Bounds on the torsion barrier of HGeSH

HGeSH is a chain H–Ge–S–H′ with dihedral angle τ (0° is cis), with z pointing from Ge to S and H in the yz plane on the +y side. The geometries, and the symmetries whose lowest states are wanted, are (each labelled in its own group):
τ | Ge–H | Ge–S | S–H′ | ∠HGeS | ∠H′SGe | state | configuration
0° | 1.61 Å | 2.26 Å | 1.35 Å | 94° | 100° | ¹A′ in Cs | 17a′² 18a′² 6a″² 19a′²
90° | 1.61 Å | 2.34 Å | 1.36 Å | 97° | 89° | ¹A in C₁ | 22a² 23a² 24a² 25a²
180° | 1.60 Å | 2.24 Å | 1.36 Å | 89° | 97° | ¹A′ in Cs | 17a′² 18a′² 6a″² 19a′²

At each geometry Ĥ is the Coulomb Hamiltonian of 8 electrons (42 more are frozen) in 8 orbitals: the highest occupied orbitals of restricted Hartree–Fock in cc-pVTZ, and the virtual combinations that complete the STO-3G space by largest overlap. Its rounded integrals define a finite-basis problem, not the continuum one. Bound the energy differences, in mEh, from k Lanczos steps on each Hartree–Fock (HF) determinant. Bounds are rounded outwards. Widths are taken from the printed bounds; other table entries, intermediate steps and diagnostics use unrounded values.

As exceptions, Ritz differences, bounds on differences and percentages based on them come from bounds that are already rounded. The percentage after “at least” is rounded down.

Count each spectrum from its own HF energy (−2474.124 Eh at 180°), so that the first Lanczos element is a₁ = 0. Later diagonal elements are a_k, and off-diagonal ones b_k. β is the second level rounded down, proved by an untimed Cholesky factorization of the whole matrix with its lowest state lifted. Percentages are the largest uncertified weights of excitations.
τ | HF energy | states | second level | β | largest part of b₁² | b₁ | a₂ | b₂
0° | 2.8558 | 924 | 84% 6a″ → 7a″ | 186 | 8.8% 17a′² → 22a′² | 195.81 | 1123.36 | 396.47
90° | 23.15083 | 1764 | 92% 25a → 26a | 100 | 32% 22a² → 29a² | 187.62 | 1104.49 | 351.39
180° | 0 | 924 | 83% 6a″ → 7a″ | 189 | 14% 17a′² → 21a′² | 194.03 | 1111.36 | 399.06

The lowest Ritz value U is an upper bound, and Temple's U − σ²/(β − U) a lower one. Lehmann's, the best from the same moments, is the lowest level after adding the diagonal element that makes β an eigenvalue. Take k = 2. At 180°, U = 1111.36/2 − √(1111.36²/4 + 194.03²) ≈ −32.90, with the residual σ = 399.06×32.90/√(194.03² + 32.90²) = 66.71, so Temple gives −32.90 − 66.71²/221.90 ≈ −53.0. Lehmann's extra element is 189 + 399.06²/(1111.36 − 189 + 194.03²/189) = 331.0, which gives −50.6. At 90°, U = 1104.49/2 − √(1104.49²/4 + 187.62²) ≈ −31.00, with the residual σ = 351.39×31.00/√(187.62² + 31.00²) = 57.28, so Temple gives −31.00 − 57.28²/131.00 ≈ −56.1. Lehmann's extra element is 100 + 351.39²/(1104.49 − 100 + 187.62²/100) = 191.0, which gives −53.9.

To enclose the difference between 90° and 180° (uncertified, 26.19), start from that of the HF energies, add a bound on the first one's correlation energy, and subtract the opposite bound on the second's. The correlation energies shown use Lehmann's bound:
k | ms | correlation, 180° | correlation, 90° | Ritz difference (no bound) | Temple | Lehmann | width/difference
1 | 3 | [−199.2, 0] | [−352.0, 0] | 23.2 | [−328.9, 222.4] | [−328.9, 222.4] | 21
2 | 6 | [−50.6, −32.9] | [−53.9, −30.9] | 25.2 | [−0.1, 45.3] | [2.1, 42.9] | 1.6
3 | 8 | [−40.6, −35.9] | [−39.5, −33.4] | 25.65 | [16.9, 32.5] | [19.5, 30.4] | 0.42
4 | 10 | [−38.8, −37.0] | [−36.5, −34.3] | 25.85 | [22.0, 29.3] | [23.6, 27.7] | 0.16
6 | 13 | [−37.99, −37.62] | [−35.19, −34.69] | 26.08 | [24.86, 27.21] | [25.58, 26.46] | 0.034
8 | 16 | [−37.858, −37.786] | [−34.855, −34.779] | 26.16 | [26.034, 26.346] | [26.081, 26.230] | 0.0057
10 | 21 | [−37.840, −37.827] | [−34.805, −34.792] | 26.19 | [26.161, 26.238] | [26.172, 26.199] | 0.0010

Against the uncertified −37.84 and −34.80, the printed upper bounds at k = 4 are off by 0.84 and 0.5, which cancel to 0.34 in their difference. In the enclosure they add, along with Lehmann's 0.96 and 1.7, to 4 before its own rounding. The first row to prove that 90° lies above 180° is k = 2. Correlation within this space raises the difference by at least 13%.

τ | largest weights (uncertified) | correlation, k = 10 | above 180° | kJ/mol | CCSD(T), kJ/mol
0° | 95% RHF | [−38.074, −38.060] | [2.608, 2.636] | [6.84, 6.93] | 8.3
90° | 96% RHF | [−34.805, −34.792] | [26.172, 26.199] | [68.71, 68.79] | 66.4
180° | 95% RHF | [−37.840, −37.827] | 0 | 0 | 0

No other symmetry of the same spin in this space falls below these bounds. So in this model any path from 180° through the 90° geometry climbs at least 68.71 kJ/mol; other paths are not bounded. The last column, uncertified, correlates the valence electrons in all of cc-pVTZ. It puts 90° 3.4% below the middle of its interval.